Thermal correlation of the spin-½ XXZ model on the two-leg ladder at T = 12

The infinite two-leg ladder has sites A and B in each cell (x). With a bare letter meaning cell 0, the bonds of type 1 are the translates of A–A(1) and B–B(1); those of type 2 are the translates of A–B. Each site has Pauli matrices X, Y, Z, and H is the sum of −XᵢXⱼ − YᵢYⱼ − 3 ZᵢZⱼ over bonds of type 1 and −(1/2) XᵢXⱼ − (1/2) YᵢYⱼ − (3/2) ZᵢZⱼ over bonds of type 2. Bound ⟨Z₁Z₂⟩, where spin 1 is on A and spin 2 is on A(1), in any equilibrium state at temperature T = 12 that has all of H's symmetries.

Bounds are rounded outwards (lower ones down, upper ones up), unless marked "about". Gaps come from the printed numbers.

In equilibrium no local operator a can lower the free energy, which gives the energy–entropy balance ⟨a†[H,a]⟩/T ≥ ⟨a†a⟩ ln(⟨a†a⟩/⟨aa†⟩). The right side is convex, and so at least its tangent (1 + t)⟨a†a⟩ − c⟨aa†⟩ whenever c ≥ eᵗ.

Number the nearby sites 3 = A(−1), 4 = B, 5 = A(2), 6 = B(1). Then [H, X₁] = 2iZ₁Y₂ + 2iZ₁Y₃ − 6iY₁Z₂ − 6iY₁Z₃ + iZ₁Y₄ − 3iY₁Z₄ and [H, Z₁] = 2iY₁X₂ + 2iY₁X₃ − 2iX₁Y₂ − 2iX₁Y₃ + iY₁X₄ − iX₁Y₄, and so on. Symmetry, with complex conjugation, reduces the averages needed below to m₁ = ⟨Z₁Z₂⟩, m₂ = ⟨X₁X₂⟩, m₃ = ⟨X₁X₄⟩, m₄ = ⟨Z₁Z₄⟩, m₅ = ⟨Z₂Z₃⟩, m₆ = ⟨Z₂Z₄⟩, m₇ = ⟨X₂X₃⟩ and m₈ = ⟨X₂X₄⟩. Each inequality is scaled to whole numbers.

For a lower bound:
a = X₁X₂ − Y₁Y₂ has ⟨a†a⟩ = 2 + 2m₁, ⟨aa†⟩ = 2 + 2m₁ and ⟨a†[H,a]⟩ = 24m₁ + 8m₂ + 4m₃ + 12m₄ + 24m₅ + 12m₆, and with t = 0, c = 1 gives 6m₁ + 2m₂ + m₃ + 3m₄ + 6m₅ + 3m₆ ≥ 0.
a = X₂ + X₁ + iY₁Z₂ + iZ₁Y₂ has ⟨a†a⟩ = 4 − 4m₁ + 8m₂, ⟨aa†⟩ = 4 + 4m₁ and ⟨a†[H,a]⟩ = −16 + 40m₁ − 16m₂ + 8m₃ + 12m₄ − 24m₅ − 12m₆ + 16m₇ + 8m₈, and with t = 1/4, c = 9/7 gives −25 + 283m₁ − 238m₂ + 14m₃ + 21m₄ − 42m₅ − 21m₆ + 28m₇ + 14m₈ ≥ 0.
a = X₂ − X₁ − iY₁Z₂ + iZ₁Y₂ has ⟨a†a⟩ = 4 − 4m₁ − 8m₂, ⟨aa†⟩ = 4 + 4m₁ and ⟨a†[H,a]⟩ = −32 + 56m₁ + 80m₂ + 8m₃ + 12m₄ − 24m₅ − 12m₆ − 16m₇ − 8m₈, and with t = −1/4, c = 11/14 gives −53 + 227m₁ + 266m₂ + 14m₃ + 21m₄ − 42m₅ − 21m₆ − 28m₇ − 14m₈ ≥ 0.
The positive operator (1 − X₁X₄)(1 − Y₁Y₄) gives 1 − 2m₃ − m₄ ≥ 0.
Added with weights 60, 5, 4, 90, these make −247 + 2683m₁ − 6m₂ + 6m₃ + 279m₄ − 18m₅ − 9m₆ + 28m₇ + 14m₈ ≥ 0. As no m exceeds 1 in size, m₁ ≥ −113/2683, about −0.042.

For an upper bound:
a = X₁X₂ + Y₁Y₂ has ⟨a†a⟩ = 2 − 2m₁, ⟨aa†⟩ = 2 − 2m₁ and ⟨a†[H,a]⟩ = 24m₁ + 8m₂ + 4m₃ + 12m₄ − 24m₅ − 12m₆, and with t = 0, c = 1 gives 6m₁ + 2m₂ + m₃ + 3m₄ − 6m₅ − 3m₆ ≥ 0.
a = X₂ + X₁ − iY₁Z₂ − iZ₁Y₂ has ⟨a†a⟩ = 4 + 4m₁, ⟨aa†⟩ = 4 − 4m₁ + 8m₂ and ⟨a†[H,a]⟩ = 16 + 40m₁ + 16m₂ + 8m₃ + 12m₄ + 24m₅ + 12m₆, and with t = 1, c = 11/4 gives 13 − 47m₁ + 70m₂ + 2m₃ + 3m₄ + 6m₅ + 3m₆ ≥ 0.
a = X₂ − X₁ + iY₁Z₂ − iZ₁Y₂ has ⟨a†a⟩ = 4 + 4m₁, ⟨aa†⟩ = 4 − 4m₁ − 8m₂ and ⟨a†[H,a]⟩ = 32 + 56m₁ + 16m₂ + 8m₃ + 12m₄ + 24m₅ + 12m₆, and with t = 3/2, c = 9/2 gives 32 − 70m₁ − 104m₂ + 2m₃ + 3m₄ + 6m₅ + 3m₆ ≥ 0.
The positive operator (1 − X₁X₄)(1 − Y₁Y₄) gives 1 − 2m₃ − m₄ ≥ 0.
Added with weights 12, 7, 5, 18, these make 269 − 607m₁ − 6m₂ + 54m₄ ≥ 0. As no m exceeds 1 in size, m₁ ≤ 329/607, about 0.542.

Imposing this for every a on k connected sites, at 12 equally spaced t up to ±1.1, with stationarity and positive density matrices on k + 1 sites, is a semidefinite program. Gaps are relative to a 14-site cluster's uncertified 0.24.
k | shapes of k sites | unknown averages | m₁ ≥ | m₁ ≤ | gap | time
1 | 1 | 4 | −0.506 | 1.000 | 628% | 0.1 s
2 | 2 | 8 | 0.094 | 0.449 | 148% | 0.2 s
3 | 2 | 57 | 0.167 | 0.331 | 68% | 1 s

At k = 3, the range is [−1.000, 1.000] without the balance inequalities, [0.166, 1.000] with only the negative t, [0.136, 0.335] with only the positive t, and [0.161, 0.349] with four t up to ±0.9. Leaving out stationarity changes neither end by as much as 0.001. At other temperatures, with the t spaced to suit, it is [0.057, 0.067] at T = 48, [0.104, 0.142] at T = 24, [0.209, 0.720] at T = 6 and [0.195, 1.000] at T = 3.